Ground-state bootstrap of three coupled Kerr oscillators with one-photon driving

Bosonic modes a, b and c have, with no cut-off on the number of quanta,
  H = a†²a² − a†a − (a† + a) + b†²b² − b†b − (b† + b) + c†²c² − c†c − (c† + c) − 0.25(a†b†a + a†ab) − 0.25(a†c†a + a†ac).
Bound its lowest eigenvalue E₀ on both sides.

Bounds, including derived ones, are rounded outwards (lower ones down, upper ones up). Widths and growth factors come from the printed numbers, and keep two significant digits.

Means are taken in a ground state, averaged over (b, c) → (c, b) and complex conjugation, so they are real. The equations of motion are
  [a, H] = 2a†a² − 0.25b†a − 0.25ab − 0.25c†a − 0.25ac − a − 1
  [b, H] = 2b†b² − 0.25a†a − b − 1
  [c, H] = 2c†c² − 0.25a†a − c − 1
Stationarity, ⟨[O, H]⟩ = 0, gives
  O = a: 2⟨a†a²⟩ − 0.25⟨ab⟩ − 0.25⟨b†a⟩ − 0.25⟨ac⟩ − 0.25⟨c†a⟩ − ⟨a⟩ − 1 = 0
  O = b: 2⟨b†b²⟩ − 0.25⟨a†a⟩ − ⟨b⟩ − 1 = 0
  O = a²: 4⟨a†a³⟩ − 0.5⟨a²b⟩ − 0.5⟨b†a²⟩ − 0.5⟨a²c⟩ − 0.5⟨c†a²⟩ − 2⟨a⟩ = 0
  O = a†b: −2⟨a†b†a²⟩ + 2⟨b†²ab⟩ − 0.25⟨a†a²⟩ + 0.25⟨b†ab⟩ + 0.25⟨b†²a⟩ + 0.25⟨b†ac⟩ + 0.25⟨b†c†a⟩ − ⟨a⟩ + ⟨b⟩ = 0
  O = ab: 2⟨a†a²b⟩ + 2⟨b†ab²⟩ − 0.25⟨a†a²⟩ − 0.25⟨ab²⟩ − 0.25⟨b†ab⟩ − 0.25⟨abc⟩ − 0.25⟨c†ab⟩ − 2⟨ab⟩ − 1.25⟨a⟩ − ⟨b⟩ = 0
No operator lowers the ground energy, so ⟨O†[H, O]⟩ ≥ 0:
  O = a: −2⟨a†²a²⟩ + 0.5⟨a†ab⟩ + 0.5⟨a†ac⟩ + ⟨a†a⟩ + ⟨a⟩ ≥ 0
  O = a†: 2⟨a†²a²⟩ − 0.5⟨a†ab⟩ − 0.5⟨a†ac⟩ + 3⟨a†a⟩ − ⟨a⟩ − 0.5⟨b⟩ − 0.5⟨c⟩ − 1 ≥ 0
  O = b: −2⟨b†²b²⟩ + 0.25⟨a†ab⟩ + ⟨b†b⟩ + ⟨b⟩ ≥ 0
  O = b†: 2⟨b†²b²⟩ − 0.25⟨a†ab⟩ + 3⟨b†b⟩ − ⟨b⟩ − 1 ≥ 0
  O = a†a: ⟨a⟩ ≥ 0
  O = a†b: 2⟨a†²b†a²b⟩ − 2⟨a†b†²ab²⟩ + 0.25⟨a†²a²b⟩ − 0.5⟨a†b†ab²⟩ − 0.5⟨a†b†abc⟩ + 4⟨a†b†ab⟩ − 2⟨b†²b²⟩ + 1.5⟨a†ab⟩ − ⟨b†ab⟩ − 0.5⟨b†b²⟩ − 0.5⟨b†bc⟩ + ⟨b⟩ ≥ 0

By themselves, squares O†O with O above degree 2 add nothing, since their leading terms can't cancel. They count in the rows that impose both ⟨O†O⟩ ≥ 0 and ⟨O†[H, O]⟩ ≥ 0. The table has the least and greatest ⟨H⟩ that the constraints allow, for all O up to a degree, from exactly checked semidefinite duals. The width between them is relative to 1.81, the best upper bound's gain over the best coherent state, whose energy is about −7.256.

constraints | free moments | lower | upper | width | seconds
squares only | 64 | −9.089 | none | — | 0.1
both, degree 2 | 113 | −9.088 | −7.05 | 1.1 | 0.6
both, degree 3 | 416 | −9.069883 | −9.0673 | 0.0014 | 38

A trial state with 18 oscillator states a mode gives E₀ ≤ −9.069846. With constraints left out at degree 3, each bound's distance from the opposite end of the best interval, [−9.069883, −9.069846], grows by the factor in brackets:

restriction | lower | upper
O above degree 2 only annihilates | −9.081 (×300) | −8.56 (×200)
O above degree 2 has at most one creation operator | −9.0767 (×190) | −8.86 (×81)
no O above degree 2 mixes modes | −9.0710 (×31) | −9.052 (×6.9)
⟨O†[H, O]⟩ ≥ 0 only to degree 2, stationarity kept | −9.0732 (×91) | −8.93 (×54)
⟨O†O⟩ only to degree 2 | −9.0787 (×240) | −9.017 (×20)

With ⟨H⟩ at most the trial state's energy, the constraints bound other means, beside uncertified values.

mean of | certified at degree 3 | an optimum with squares only
a†a | [1.82418, 1.82451] | 1.83
b†b | [1.44802, 1.44810] | 1.45
a†²a² | [2.03848, 2.03918] | 2.02
a† + a | [2.38717, 2.38753] | 2.37
a†² + a² | [1.86980, 1.87001] | 1.82
a†b + b†a | [2.60956, 2.61001] | 2.59
a†b† + ab | [2.71642, 2.71689] | 2.70
a†b†ab | [2.66510, 2.66564] | 2.67

The best coherent state, rounded to a = 1.2, b = 1.1 and c = 1.1, gives E₀ ≤ −7.242. The ratio ⟨a†²a²⟩/⟨a†a⟩² is in [0.6123, 0.6129], so the number distribution is narrower than Poisson's. The variance of a + a† is in [0.8178, 0.8205], below the vacuum's 1. The covariance of a†a and b†b is positive, in [0.0230, 0.0242].